19 + 5 unequal charges on the sphere S² with the Riesz repulsion 1/r²

24 classical particles lie on the unit sphere in ℝ³: 19 of kind A with charge q = 1 and 5 of kind B with charge q = 6. A pair at chord distance r has the energy qq′ times 1/r². Enclose the lowest total energy E₀.

Bounds are rounded outwards (lower ones down, upper ones up). Unless stated otherwise, gaps come from the printed bounds, and shares of the gap are rounded so that they add up.

With t = x·y = 1 − r²/2, two unit charges have f(t) = 1/(2 − 2t). The zonal polynomials of S² are P₁ = t, P₂ = (3t² − 1)/2, P₃ = (5t³ − 3t)/2, P₄ = (35t⁴ − 30t² + 3)/8, … By the addition theorem, Σ_ij z_i z_j P_k(t_ij) ≥ 0 for any weights z.

First take z = q. Then any h = Σ c_k P_k ≤ f with c₁, c₂, … ≥ 0 gives E₀ ≥ [2401c₀ − 199h(1)]/2, as Σq = 49 and Σq² = 199. That is the Delsarte–Yudin problem for M = 2401/199 ≈ 12.065 equal particles. If their low multipoles vanished, a particle's partners would have Σ t^j = M⟨t^j⟩ − 1, with the uniform average ⟨t^j⟩, that is −1, 3.0218, −1, 1.4131, −1, 0.7236, … The best h of degree m touches f at the nodes t of their Gauss or Radau rule, with weights w, and proves 99.5 Σ w f. The table uses the unrounded t and w.
m | t (w) | f(t) | lower bound
1 | −0.090 (11.07) | 0.4586 | 504
2 | −1 (2.68), 0.201 (8.38) | 0.2500, 0.6257 | 588
3 | −0.640 (5.17), 0.392 (5.89) | 0.3049, 0.8221 | 638.9
4 | −1 (1.01), −0.445 (5.04), 0.449 (5.02) | 0.2500, 0.3460, 0.9081 | 651.7
5 | −0.990 (1.07), −0.439 (5), 0.450 (5) | 0.2513, 0.3474, 0.9094 | 651.9

A single h touches f at the same t for all pairs, whatever their charges. Instead give pairs of the kinds a and b their own h_ab = c_ab + Σ G_k[a, b] P_k ≤ f. If the matrices G_k are positive semidefinite, each multipole term T_k = ½ Σ_ij q_i q_j G_k[a_i, a_j] P_k(t_ij) is nonnegative, and E is a constant plus Σ_pairs qq′(f − h_ab) + Σ T_k. A certificate of degree 4, checked in interval arithmetic, is
h_AA = 0.8299 + 1.274 P₁ + 1.111 P₂ + 0.812 P₃ + 0.395 P₄
h_AB = 0.7849 + 0.982 P₁ + 0.695 P₂ + 0.359 P₃ + 0.111 P₄
h_BB = 0.7029 + 0.757 P₁ + 0.435 P₂ + 0.163 P₃ + 0.032 P₄
The G_k pass an exact positivity test, with determinants 9.4×10⁻⁵, 0.00026, 0.0035, 0.00032. The constant is qq′c_ab for each pair, less ½q² Σ_k G_k[a, a] for each particle:
E₀ ≥ 171 × 0.8299 + 570 × 0.7849 + 360 × 0.7029 − 9.5 × 3.592 − 90 × 1.387 = 683.3959.

Semidefinite programs give the best certificates. The middle columns are the dual optimum's nearest shell with at least 0.05 partners, as t (partners), and are uncertified.
degree | A around A | A around B | B around B | lower bound | seconds
1 | 0.037 (18) | −0.068 (19) | −0.184 (4) | 507 | 0.06
2 | 0.375 (13.71) | 0.231 (14.27) | 0.053 (3.13) | 596 | 0.09
4 | 0.706 (7.41) | 0.494 (8.16) | 0.196 (2.42) | 684.1 | 0.1
6 | 0.795 (4.1) | 0.551 (8.45) | 0.136 (1.95) | 705.9 | 0.2
8 | 0.808 (3.01) | 0.601 (7.77) | 0.226 (0.23) | 713.36 | 0.3
13 | 0.809 (2.86) | 0.608 (7.64) | −0.105 (3.33) | 714.10 | 0.5
22 | 0.809 (2.85) | 0.608 (7.63) | −0.105 (3.33) | 714.12 | 1.0

The best of 800 numerical descents (point group C1) has its nearest pairs in these ranges (up to four in a row).
pairs | t (partners) | energy of all such pairs
A around A | 0.85 to 0.71 (3.26), 0.5 to 0.13 (3.68), 0.06 to −0.97 (11.05) | 147.53
A around B | 0.64 to 0.54 (6.4), 0.47 (0.2), 0.29 to 0.05 (4.4), −0.04 to −0.05 (0.4) | 408.76
B around B | 0.3 (0.8), −0.11 to −0.2 (2), −0.6 (0.4), −0.67 (0.4) | 159.82
So 714.12 ≤ E₀ ≤ 716.11. Relative to the upper bound, the gap is 9.0% with a single h of degree 5, and with matrices 29% at degree 1, 17% at 2, 4.5% at 4, 1.4% at 6, 0.38% at 8, 0.28% at 13 and 0.28% at 22.

From unrounded values, the last gap comes from T₂ (18%), f − h on BB pairs (17%), f − h on AB pairs (16%), f − h on AA pairs (16%) and other terms, each no larger (33% in all). In the degree-22 certificate, the top eigenvectors of G₁, G₂, …, times the charges, weight a B 4.08, 3.17, 2.23, 1.29, 0.4, −0.42, −1.06, −1.51 times as much as an A, against the charge ratio 6.